Bose–Hubbard model on the strained honeycomb lattice at fixed chemical potential: moment bootstrap

Each site of the infinite strained honeycomb lattice (zigzag chains, joined by vertical bonds) holds any number of bosons, n = b†b. A site has 2 zigzag bonds and 1 vertical bond.
H = −Σ_zigzag (b_i†b_j + h.c.) − ½ Σ_vertical (b_i†b_j + h.c.) + (3/2) Σ n_i(n_i − 1).
Bound e, the lowest energy per site over all particle numbers.

Bounds and proved ranges are rounded outwards (lower ends down, upper ends up). Gaps come from the rounded bounds.

For a first lower bound, dropping (b_i − b_j)†(b_i − b_j) ≥ 0 from every bond leaves (3/2)n(n − 1) − (5/2)n on each site. For n = 0, 1, 2, … this convex function starts 0, −5/2, −2, 3/2, so e ≥ −5/2.

Trial states give the upper bounds −1.432 from a mean-field product with ⟨n⟩ = 1.08 and |⟨b⟩| = 0.98; −1.477 from a product of clusters of 4 sites.

The bootstrap works with the moments of a large periodic lattice's ground state, which stays a ground state when averaged over the space group, complex conjugation and the global phase. Let 1 be a neighbour of site 0 across a zigzag bond and 2 be a neighbour across a vertical bond, and average over the choices. Then
e = (3/2)⟨b†²b²⟩ − 2⟨b₀†b₁⟩ − ½⟨b₀†b₂⟩.
Minimizing this under constraints that the ground state obeys gives a lower bound. For any operators O, the matrix ⟨O†O′⟩ is positive (positivity), and ⟨[H, O]⟩ = 0 (stationarity). As no O can lower the energy, the matrix G(O, O′) = ½⟨O†[H, O′] + O′†[H, O]⟩ is positive too (stability). For example,
G(b, b) = −3⟨b†²b²⟩ + 2⟨b₀†b₁⟩ + ½⟨b₀†b₂⟩
G(b†, b†) = 6⟨n⟩ + 3⟨b†²b²⟩ − 2⟨b₀†b₁⟩ − ½⟨b₀†b₂⟩
G(n, n) = 2⟨b₀†b₁⟩ + ½⟨b₀†b₂⟩
G(b², b²) = −3⟨b†²b²⟩ − 6⟨b†³b³⟩ + 4⟨b₀†²b₀b₁⟩ + ⟨b₀†²b₀b₂⟩
G(b†b², b†b²) = −3⟨b†²b²⟩ − 9⟨b†³b³⟩ − 3⟨b†⁴b⁴⟩ + 4⟨b₀†²b₀b₁⟩ + ⟨b₀†²b₀b₂⟩ + 2⟨b₀†³b₀²b₁⟩ + ½⟨b₀†³b₀²b₂⟩
G(b†², b†²) = 6 + 48⟨n⟩ + 39⟨b†²b²⟩ + 6⟨b†³b³⟩ − 8⟨b₀†b₁⟩ − 2⟨b₀†b₂⟩ − 4⟨b₀†²b₀b₁⟩ − ⟨b₀†²b₀b₂⟩
G(b, b†b²) = −3⟨b†²b²⟩ − 3⟨b†³b³⟩ + 2⟨b₀†²b₀b₁⟩ + ½⟨b₀†²b₀b₂⟩

The first rung is positivity for the operators 1, b₀², b₀³, and b, b† and n on site 0 and its 3 neighbours. Later rungs add stationarity and stability, which grow with the moments in use, and these groups of operators with their adjoints (not counting any that the first rung has):
hops (6 operators): b_i†b_j, n_j on bonds at site 0
far (30 operators): b within three steps
two-step (18 operators): b_i†b_k for two-step paths that contain site 0
cubics (32 operators): b_i, n_i b_i, n_i b_j, b_i†b_j² on the hops' bonds
pairs (13 operators): b_i², b_i b_j there
quartics (19 operators): b_i†²b_i², b_i†²b_i b_j, n_i n_j there
integers: ⟨O†(n₀ − m)(n₀ − m − 1)O′⟩ is positive, for m = 0…3 and O of degree 2 or less
Each dual certificate is checked in interval arithmetic. Its residual is controlled by a priori bounds ⟨b†ᵏbᵏ⟩ ≤ 1.9, 1.6, 1.9, 2.6, … for k = 1, 2, …, which follow from G(bᵏ, bᵏ) ≥ 0.

Each row keeps the earlier constraints. Where there was a choice, the first column shows the gap that each candidate would leave, and the best was taken. Gaps to −1.477 are relative to the size of the best trial state's hopping energy, which is 2.45.
gap if added | added | moments | largest matrix | e ≥ | gap | seconds (other candidates excluded)
– | first rung | 11 | 5 | −2.667 | 49% | 0.03
– | stationarity and stability | 21 | 5 | −2.667 | 49% | 0.03
hops 12%, far 49%, two-step 27%, cubics 14%, pairs 49%, quartics 39%, integers 42% | hops | 80 | 11 | −1.765 | 12% | 0.06
far 12%, two-step 9.0%, cubics 8.2%, pairs 9.8%, quartics 7.8%, integers 12% | quartics | 179 | 30 | −1.668 | 7.8% | 0.07
far 7.8%, two-step 5.5%, cubics 7.2%, pairs 7.8%, integers 7.6% | two-step | 269 | 48 | −1.612 | 5.5% | 0.1
far 5.1%, cubics 5.0%, pairs 5.3%, integers 5.5% | cubics | 471 | 48 | −1.600 | 5.0% | 0.3
far 3.6%, pairs 5.0%, integers 5.0% | far | 873 | 48 | −1.566 | 3.6% | 1
pairs 3.6%, integers 3.6% | integers | 881 | 48 | −1.566 | 3.6% | 2
– | pairs | 881 | 48 | −1.566 | 3.6% | 2
The last rung has 125 stationarity equations. Its gap is 7.2% without stability, 5.0% without far, 4.9% without cubics, 4.8% without two-step, 4.6% without quartics, 4.4% without hops, 3.7% without stationarity and still 3.6% without integers or without pairs.

Some optimal moments of the first and last rungs follow. They are uncertified, and quantities at an optimum use their unrounded values. Extremizing a moment on the last rung, with the energy held below the best trial state's, proves a range for it. A dash marks a first-rung moment that isn't in e.
moment | first rung | last rung | proved range
⟨n⟩ | 1.33 | 1.11 | 0.99 to 1.21
⟨b†²b²⟩ | 0.44 | 0.63 | 0.45 to 0.77
⟨b₀†b₁⟩ | 1.33 | 1.01 | 0.87 to 1.09
⟨b₀†b₂⟩ | 1.33 | 0.97 | 0.69 to 1.07
⟨n₀n₁⟩ | – | 1.10 | 0.85 to 1.32
⟨b†³b³⟩ | – | 0.18 | 0.08 to 0.25
At the last optimum, G(b, b†b²)² ≤ G(b, b) G(b†b², b†b²) reads 0.454² ≤ 0.618 × 1.13. The bounds leave open whether the density is exactly 1. Maximizing e under the same constraints, with no trial state, gives e ≤ −0.317. In all, −1.566 ≤ e ≤ −1.477. Fitted to the last rung's moments, the operator A ≈ b₀ + 0.56n₀b₀ − 0.54 Σ_zigzag b_j − 0.27 Σ_vertical b_j + 0.032n₀ Σ_zigzag b_j + 0.019n₀ Σ_vertical b_j − 0.085 Σ_zigzag n_j b_j − 0.04 Σ_vertical n_j b_j has ⟨A†A⟩ = 0.0018 before rounding, against 1.1 for its first term alone, so its square is a nearly tight constraint.

With stationarity, stability, hops, quartics and two-step added, at other chemical potentials:
coefficient of Σ n | e ≥ | trial state's e | ⟨n⟩
3/2 | −0.347 | −0.267 | 0.30 to 0.71
3/4 | −0.88 | −0.76 | 0.54 to 1.00
−3/4 | −2.55 | −2.39 | 1.06 to 1.54
−3/2 | −3.69 | −3.51 | 1.33 to 1.81